Lower bounds from spin-reflection positivity for a C₁₂H₁₀ non-Kekulé diradical with two squares in the Hubbard model

The molecule is C₁₂H₁₀, with the SMILES [CH2]C1=CC(=C)C1=C1C(=C)C=C1[CH2]. Its 12 carbons, numbered in that order, have one π orbital each, and the 13 bonds are 1–2–3–4–5, 6–7–8–9, 10–11–12, 2–6, 4–6, 7–11 and 8–10. The Hamiltonian is H = −t Σ hᵢⱼ + U Σ nᵢ↑nᵢ↓, where hᵢⱼ = Σσ (c†ᵢσ cⱼσ + h.c.) hops along a bond. Here t = 1 and U = 3, so energies are in units of t.

E(M) is the lowest energy of this finite lattice model with 12 π electrons and Sᶻ = M, that is, with total spin at least M. We certify these energies and the spin gap.

Bounds are rounded outwards (lower ones down, upper ones up), unless marked ≈. Differences and percentages come from the printed numbers, and errors marked < are rounded up.

Atoms 1, 3, 5, 6, 8 and 11 form one sublattice, against six in the other, and we start from half the difference, M = 0. Exchange particles and holes for the down spins, with a sign on one sublattice. A state becomes a 924×924 matrix W, indexed by the occupations a of six up electrons and b of six down holes. H acts as L(W) = TW + WT + D∘W, where T is the spinless hopping, ∘ multiplies entries, and D(a, b) = 18 − 3a·b. The cross term is minus a Gram matrix.

Replacing a Hermitian W by |W| can't raise that term and changes no other, so some lowest state has W₀ ⪰ 0 (Lieb). If W ≻ 0 and L(W) ⪰ eW, then E(0) tr(W₀W) = tr(W₀L(W)) ≥ e tr(W₀W). This matrix form of Barta's bound needs only 924×924 factorizations for 853,776 amplitudes. The Hückel levels are ±2.514, ±2.086, ±1 (twice), ±0.572 and 0 (twice). W = 1 has L(W) = 2T, so the lowest six give e ≈ 2×(−7.172) = −14.344. The best determinant found gives −7.08793 and a converged Lanczos vector −8.02898. Errors below are measured from the latter, as shares of the correlation energy between the two, 0.94105.

The matrix exp(−βT) is a projected spin-density-wave state, and multiplying its entries by exp(−gD), a Gutzwiller factor, keeps it positive. With tr W² = 1 and δ = 10⁻⁷ added to the diagonal, the largest e and the Rayleigh quotient bracket E(0) (a dash is below −100):

β | g = 0 | g = 0.05 | g = 0.1 | g = 0.2 | g = 0.3
0.3 | [−10.1, −5.8] | [−10.5, −5.3] | [−10.9, −4.9] | [−11.6, −3.9] | [−12.2, −3.0]
0.5 | [−14.0, −7.06] | [−9.3, −6.8] | [−9.6, −6.5] | [−10.5, −5.5] | [−11.2, −4.5]
0.7 | [−50, −7.31] | [−14.4, −7.42] | [−8.86, −7.31] | [−9.7, −6.6] | [−10.5, −5.5]
1.5 | [–, −6.7] | [−48, −7.35] | [−19, −7.73] | [−9.6, −7.79] | [−9.7, −7.12]
3 | [–, −6.1] | [−63, −6.8] | [−30, −7.40] | [−18.0, −7.77] | [−14.5, −7.36]
10 | [–, −5.8] | [–, −6.6] | [–, −7.19] | [–, −7.65] | [–, −7.31]

The best lower bound here, at β = 0.7 and g = 0.1, errs by 88%, and the best upper bound, at β = 1.5 and g = 0.2, by 25%. Lanczos vectors grown from W = 1 needn't be positive, so δ is tuned for their lower bounds.

steps | least eigenvalue of W | δ | E(0) ≥ | error | E(0) ≤ | error
4 | −0.02 | 0.03 | −10.03 | 213% | −6.797 | 131%
8 | −0.005 | 0.03 | −9.40 | 146% | −7.849 | 19%
12 | −0.01 | 0.1 | −10.96 | 311% | −8.001 | 3.0%
16 | −9×10⁻⁴ | 0.01 | −9.80 | 188% | −8.0227 | 0.67%
24 | −8×10⁻⁵ | 0.001 | −9.54 | 161% | −8.02893 | 0.0053%
32 | −3×10⁻⁶ | 3×10⁻⁵ | −8.059 | 3.2% | −8.02898 | <0.002%

After 86 Lanczos steps, W's eigenvalues begin 0.557, 0.556, 0.169, 0.168 and 0.166. With δ = 10⁻⁹ it proves −8.02899 ≤ E(0) ≤ −8.02898, in 10 s. Other sectors go the same way.

M | size of W | free electrons | E(M) ≥ | E(M) ≤ | E(M) − E(M − 1)
0 | 924 | −14.344 | −8.0290 | −8.0289 | –
1 | 792 | −14.344 | −7.9933 | −7.9932 | [0.0356, 0.0358]
2 | 495 | −13.200 | −7.4877 | −7.4876 | [0.5055, 0.5057]
3 | 220 | −11.200 | −6.3908 | −6.3907 | [1.0968, 1.0970]
4 | 66 | −9.200 | −5.2633 | −5.2632 | [1.1274, 1.1276]
5 | 12 | −5.028 | −2.8308 | −2.8307 | [2.4324, 2.4326]
6 | 1 | 0.000 | 0.0000 | 0.0000 | [2.8307, 2.8308]

So the ground state is a singlet, and the lowest state of higher spin is 0.0356 to 0.0358 above it, against 0.000 for free electrons.